The best order of 5 unequal ions in a linear harmonic trap

5 classical particles move on the x axis: 1 of kind A (charge q = 1, trap energy 0.5x²), 2 of kind B (charge q = 1, trap energy x²), 1 of kind C (charge q = 3, trap energy 0.5x²) and 1 of kind D (charge q = 3, trap energy x²). A pair at distance r adds qq′/r. Find the order in the ground state, and enclose its energy E₀.

Bounds, including the cost of other orders, are rounded outwards (lower ones down, upper ones up), and the closest rival's energy down and its slack up. Percentages come from the printed bounds.

Clusters first. Write each trap energy as kx²/2. The k total 8, so Lagrange's identity bounds the trap energy below by Σ_pairs kk′r²/16, and each pair can be minimized alone.
pair | number | energy | best r | minimum
AB | 2 | (1/8)r² + 1/r | 1.587 | 0.9449
AC | 1 | (1/16)r² + 3/r | 2.884 | 1.5601
AD | 1 | (1/8)r² + 3/r | 2.289 | 1.9656
BB | 1 | (1/4)r² + 1/r | 1.26 | 1.1906
BC | 2 | (1/8)r² + 3/r | 2.289 | 1.9656
BD | 2 | (1/4)r² + 3/r | 1.817 | 2.4764
CD | 1 | (1/8)r² + 9/r | 3.302 | 4.0885
So E₀ ≥ 19.57. The sum of a triple's three such pair energies has the minimum (certified as below) ABB 3.318 (×1), ABC 4.561 (×2), ABD 5.578 (×2), CAD 7.982 (×1), BBC 5.363 (×1), BBD 6.562 (×1), CBD 8.630 (×2). Each pair lies in 3 triples, and dividing the total by 3 gives E₀ ≥ 20.25. The 5 clusters of 4, divided by 3, give 20.98.

In a fixed order each pair energy is convex in x′ − x, so it lies above its tangent at trial positions, a constant force qq′/r². The particles then decouple. With G the net force on one from the others, minimizing kx²/2 − Gx gives E ≥ E_trial − Σ (kx − G)²/(2k) for that whole order. Take CABBD at −2.6, −1.1, −0.3, 0.4, 1.7. For each later particle, a row gives the distance, the pair energy and the force on that particle.
C₁ | 1.5, 2, 1.333 | 2.3, 1.304, 0.567 | 3, 1, 0.333 | 4.3, 2.093, 0.487
A₂ | 0.8, 1.25, 1.563 | 1.5, 0.667, 0.444 | 2.8, 1.071, 0.383
B₃ | 0.7, 1.429, 2.041 | 2, 1.5, 0.75
B₄ | 1.3, 2.308, 1.775
particle | G | kx | slack
C₁ | −2.72 | −2.6 | 0.0072
A₂ | −1.057 | −1.1 | 0.00092
B₃ | −0.661 | −0.6 | 0.00093
B₄ | 1.043 | 0.8 | 0.015
D₅ | 3.395 | 3.4 | 6.3×10⁻⁶
The rows' pair energies sum to 6.397 + 2.988 + 2.929 + 2.308, and the trap adds 7.125. The minimum for CABBD is therefore in [21.722, 21.747].

trial for CABBD | lower | upper | gap/E₀
equal spacing 1.1 from −2.6, matched to the equilibrium | 16.5 | 22.8 | 29%
equilibrium rounded to 0.1 | 21.722 | 21.747 | 0.11%
equilibrium rounded to 0.01 | 21.74140 | 21.74178 | 0.0017%
equilibrium rounded to 0.001 | 21.741651 | 21.741680 | 0.00013%
Measured from the final upper bound, the cluster bounds leave 10%, 6.9% and 3.5%.

The closest rival, CBBAD, taken at −2.46, −0.83, −0.1, 0.63, 1.85, has the unbalanced forces −0.006, 0.026, −0.05, 0.014, 0.007, so it can't go below its energy less its slack, 22.057 − 0.001 = 22.056. Certifying all 30 orders (up to reflection) at their equilibria, in interval arithmetic, took 0.03 s. The table has the lowest 14 and the highest two.
rank | order | spacings | E, at least
1 | CABBD | 1.53, 0.80, 0.72, 1.28 | 21.741676
2 | CBBAD | 1.63, 0.73, 0.73, 1.22 | 22.057
3 | CBABD | 1.62, 0.70, 0.70, 1.27 | 22.204
4 | ADBBC | 1.26, 1.13, 0.74, 1.65 | 22.485
5 | ABBDC | 0.96, 0.72, 1.09, 2.02 | 23.00
6 | ABDBC | 0.96, 1.02, 1.06, 1.67 | 23.47
7 | BDBAC | 1.02, 1.07, 0.81, 1.53 | 23.90
8 | ACBBD | 1.17, 1.22, 0.73, 1.29 | 23.92
9 | BABDC | 0.69, 0.72, 1.08, 2.01 | 24.10
10 | BBDAC | 0.74, 1.00, 1.15, 1.54 | 24.41
11 | BDABC | 1.01, 1.06, 0.70, 1.62 | 24.45
12 | BBADC | 0.73, 0.66, 1.07, 2.00 | 24.46
13 | BADBC | 0.68, 1.03, 1.05, 1.67 | 24.66
14 | ABBCD | 0.95, 0.70, 1.04, 1.59 | 25.86
29 | BADCB | 0.65, 1.00, 1.49, 0.91 | 29.48
30 | BACDB | 0.63, 0.96, 1.43, 0.96 | 30.05
The first equilibrium's energy is at most 21.741677. So 21.741676 ≤ E₀ ≤ 21.741677, and the ground state is CABBD. Any inequivalent order costs at least 0.31 more, about 1.4% of E₀.